Moment hierarchy for the spin-1 Heisenberg model on a modulated square lattice, J = (1, 0.6, 0.5)

Spins 1 sit on an infinite square lattice with a periodic pattern of couplings. Its 2D cell has six sites (A1, A2, B, C1, C2, D), and B(−1,0) is B shifted by (−1,0) cells. Each cell's twelve bonds form three symmetry classes:
class 1, J₁ = 1: A1–B, A1–B(−1,0), A2–B, A2–B(1,0) (making one-dimensional strands)
class 2, J₂ = 0.6: A1–C1, A1–C1(−1,0), A2–C2, A2–C2(1,0) (making chains)
class 3, J₃ = 0.5: C1–D(0,−1), C1–D(−1,−1), C2–D, C2–D(−1,0) (making one-dimensional strands)
H = Σ J Sᵢ·Sⱼ counts each bond once, with ħ = 1. Bound the ground-state energy per site, e.

Bounds and proved ranges are rounded outwards (lower ends down, upper ends up), and a tiny safety margin can shift even round values. Gaps and percentages come from the printed numbers.

Let c₁, c₂, c₃ be the means of ⟨S·S⟩ over each class. Then e = (2/3)c₁ + 0.4 c₂ + (1/3)c₃. Squares give a first bound. Their four-spin terms cancel by S×S = iS, and an unbonded pair is given its extreme S·S.
Let S be A1's spin, and L₁ the sum over B, B(−1,0) and L₂ the sum over C1, C1(−1,0). For U = −5S − L₁ − L₂ + iS×(L₁ + L₂) and V = 5 + S·(L₁ + L₂),
  0 ≤ U†·U + V² = 75 + 27S·L₁ + 27S·L₂ + 3L₁² + 6L₁·L₂ + 3L₂².
On average S·L₁ = 2c₁, S·L₂ = 2c₂, L₁² ≤ 6, L₁·L₂ ≤ 4 and L₂² ≤ 6, so 54c₁ + 54c₂ ≥ −135.
Let S be B's spin, and L₁ the sum over A1, A1(1,0), A2, A2(−1,0). For U = −5S − L₁ + iS×L₁ and V = 5 + S·L₁,
  0 ≤ U†·U + V² = 75 + 27S·L₁ + 3L₁².
On average S·L₁ = 4c₁ and L₁² ≤ 20, so 108c₁ ≥ −135.
Let S be C1's spin, and L₂ the sum over A1, A1(1,0) and L₃ the sum over D(0,−1), D(−1,−1). For U = −5S − L₂ − L₃ + iS×(L₂ + L₃) and V = 5 + S·(L₂ + L₃),
  0 ≤ U†·U + V² = 75 + 27S·L₂ + 27S·L₃ + 3L₂² + 6L₂·L₃ + 3L₃².
On average S·L₂ = 2c₂, S·L₃ = 2c₃, L₂² ≤ 6, L₂·L₃ ≤ 4 and L₃² ≤ 6, so 54c₂ + 54c₃ ≥ −135.
Multiplying by 0.001235, 0.005556 and 0.006173 and adding gives e ≥ −1.75014 + R, with the remainder R = −0.00008 c₁ − 0.00004 c₂ − 0.000009 c₃ (rounded away from zero). Since c₁ ≤ 1, c₂ ≤ 1 and c₃ ≤ 1, R ≥ −0.00013. So e ≥ −1.7503.

Any state bounds e from above. These repeat a unit along the given cell vectors, perhaps with commuting or disjoint gates on top, so that interval arithmetic can evaluate them on the infinite lattice.
optimized unit | repeated by | e ≤
six unentangled spins | (1,0) (0,1) | −1.4 + 10⁻⁶
six spins with 12 commuting gates exp(−iθSᶻSᶻ), one a bond, in local axes | (1,0) (0,1) | −1.5875
two 10-site and one 4-site cluster | (4,0) (1,1) | −1.5429
two 10-site and one 4-site cluster joined by seven 3-site gates | (2,0) (0,2) | −1.6039

The matrix ⟨P†Q⟩ over any list of operators is positive semidefinite in every state. A ground state averaged over symmetries keeps its energy, so entries can be equated under translations and 4 point operations, and many vanish or coincide by spin symmetries and time reversal. Optimizing over the remaining entries, or moments, is a semidefinite program, whose dual certificate is verified in interval arithmetic. Lists are centred on A1, B, C1 and D, with 1 included, and reach is the sum of an operator's sites' distances from the centre, in bonds. For example, with A1, B, C1 as sites 0 to 2, the matrix's real part, summed over components, includes
P \ Q | S₀ | S₁ | S₂ | iS₀×S₁ | iS₀×S₂
S₀ | 2 | c₁ | c₂ | −c₁ | −c₂
S₁ | c₁ | 2 | ⟨S₁·S₂⟩ | c₁ | 0
S₂ | c₂ | ⟨S₁·S₂⟩ | 2 | 0 | c₂
iS₀×S₁ | −c₁ | c₁ | 0 | 4 − c₁ − ⟨(S₀·S₁)²⟩ | 2⟨S₁·S₂⟩ − Re⟨(S₀·S₁)(S₀·S₂)⟩
iS₀×S₂ | −c₂ | 0 | c₂ | 2⟨S₁·S₂⟩ − Re⟨(S₀·S₁)(S₀·S₂)⟩ | 4 − c₂ − ⟨(S₀·S₂)²⟩

rung | operators added (how many at each centre) | moments | e ≥ | relative gap to −1.6039 | uncertified c₁, c₂, c₃ | seconds
1 | Sᵢ to reach 1 (5+5+5+5) | 15 | −2.8001 | 75% | −2.00, −2.00, −2.00 | <0.1
2 | Sᵢ to reach 3 (25+25+25+25) | 87 | −2.8001 | 75% | −2.00, −2.00, −2.00 | <0.1
3 | Sᵢ·Sⱼ on bonds to reach 5 (36+36+36+36) | 296 | −2.8001 | 75% | −2.00, −2.00, −2.00 | 0.1
4 | Sᵢ×Sⱼ on bonds to reach 3 (16+16+16+16) | 432 | −1.7061 | 6.4% | −1.23, −1.19, −1.22 | 0.3
5 | rank-2 SᵢSⱼ on bonds to reach 3 (16+16+16+16) | 432 | −1.7061 | 6.4% | −1.23, −1.19, −1.22 | 0.3
6 | products of spins two steps apart to reach 2 (42+42+42+42) | 1142 | −1.6765 | 4.5% | −1.21, −1.18, −1.20 | 1
7 | three-spin products to reach 2 (24+24+24+24) | 1314 | −1.6747 | 4.4% | −1.21, −1.17, −1.20 | 2
8 | Sᵢ to reach 6 (85+85+85+85); Sᵢ·Sⱼ on bonds to reach 7 (64+64+64+64); Sᵢ×Sⱼ on bonds to reach 5 (36+36+36+36); rank-2 SᵢSⱼ on bonds to reach 5 (36+36+36+36) | 4133 | −1.6594 | 3.5% | −1.20, −1.16, −1.19 | 25
Rank 2 is the symmetric traceless part of the tensor product, and pairs two steps apart get all three products. Three-spin products live on connected triples, as Sᵢ(Sⱼ·Sₖ) and Sᵢ·(Sⱼ×Sₖ). The levels of a two-arm star require 2c₂ ≥ −3, but rungs 1, 2 and 3 have −4.00, −4.00 and −4.00. Rung 4 has −2.38.

Starting from rung 7's −1.6747, each group of operators is either dropped or extended by one shell, and the extensions' gains were used to choose rung 8:
operators | e ≥ if dropped | next reach (how many) | moments | e ≥ if extended
Sᵢ | −1.7605 | 4 (41+41+41+41) | 1811 | −1.6670
Sᵢ·Sⱼ on bonds | −1.6907 | 7 (64+64+64+64) | 1704 | −1.6746
Sᵢ×Sⱼ on bonds | −1.7211 | 5 (36+36+36+36) | 1894 | −1.6671
rank-2 SᵢSⱼ on bonds | −1.6747 | 5 (36+36+36+36) | 1894 | −1.6747
products of spins two steps apart | −1.6935 | 4 (138+138+138+138) | 2911 | −1.6680
three-spin products | −1.6765 | 3 (72+72+72+72) | 2463 | −1.6737
Dropping Sᵢ costs most, 0.0858 or 121% of that rung's gap.

Rung 8 raises the −1.7503 worked out above to −1.6594, with a separate certificate that isn't printed. So −1.6594 ≤ e ≤ −1.6039, which is 0.2039 to 0.2594 below the unentangled state's −1.4. Quantum Monte Carlo on 1056 sites at temperature 1/20 gives an uncertified −1.6331 ± 0.0004, 47% of the way from the lower bound to the upper. Minimizing and maximizing a mean under rung 7 and e ≤ −1.6039 bounds it too.
symmetry-averaged mean | rung 8, uncertified | best trial state | proved range
c₁ | −1.198 | −1.182 | −1.235 to −1.065
c₂ | −1.162 | −1.099 | −1.318 to −0.923
c₃ | −1.188 | −1.129 | −1.235 to −0.959
S·S on A1–A1(1,0) (2 steps) | 0.908 | not run | ≥ 0.554
S·S on A1–A2(−1,0) (2 steps) | 0.935 | not run | ≥ 0.446
S·S on A1–C2 (3 steps) | −0.885 | not run | −1.203 to −0.194
S·S on A1–B(1,0) (3 steps) | −0.829 | not run | not run
S·S on A1–D(−1,0) (4 steps) | 0.828 | not run | not run

At other values of J₂, rung 7 and a state with commuting gates, its repeating unit and angles chosen afresh for each row, give these bounds, beside the rung's uncertified means:
J₂ | e ≥ | e ≤ | relative gap | c₁ | c₂ | c₃ | S·S on A1–A1(1,0)
0 | −1.2345 | −1.1799 | 4.6% | −1.23 | −0.01 | −1.23 | 0.95
0.2 | −1.3726 | −1.3053 | 5.2% | −1.23 | −1.08 | −1.23 | 0.94
0.4 | −1.5206 | −1.4425 | 5.4% | −1.22 | −1.14 | −1.22 | 0.93
0.8 | −1.8332 | −1.7377 | 5.5% | −1.19 | −1.20 | −1.19 | 0.92
1 | −1.9952 | −1.8917 | 5.5% | −1.18 | −1.23 | −1.17 | 0.91
1.4 | −2.3268 | −2.2073 | 5.4% | −1.15 | −1.26 | −1.14 | 0.91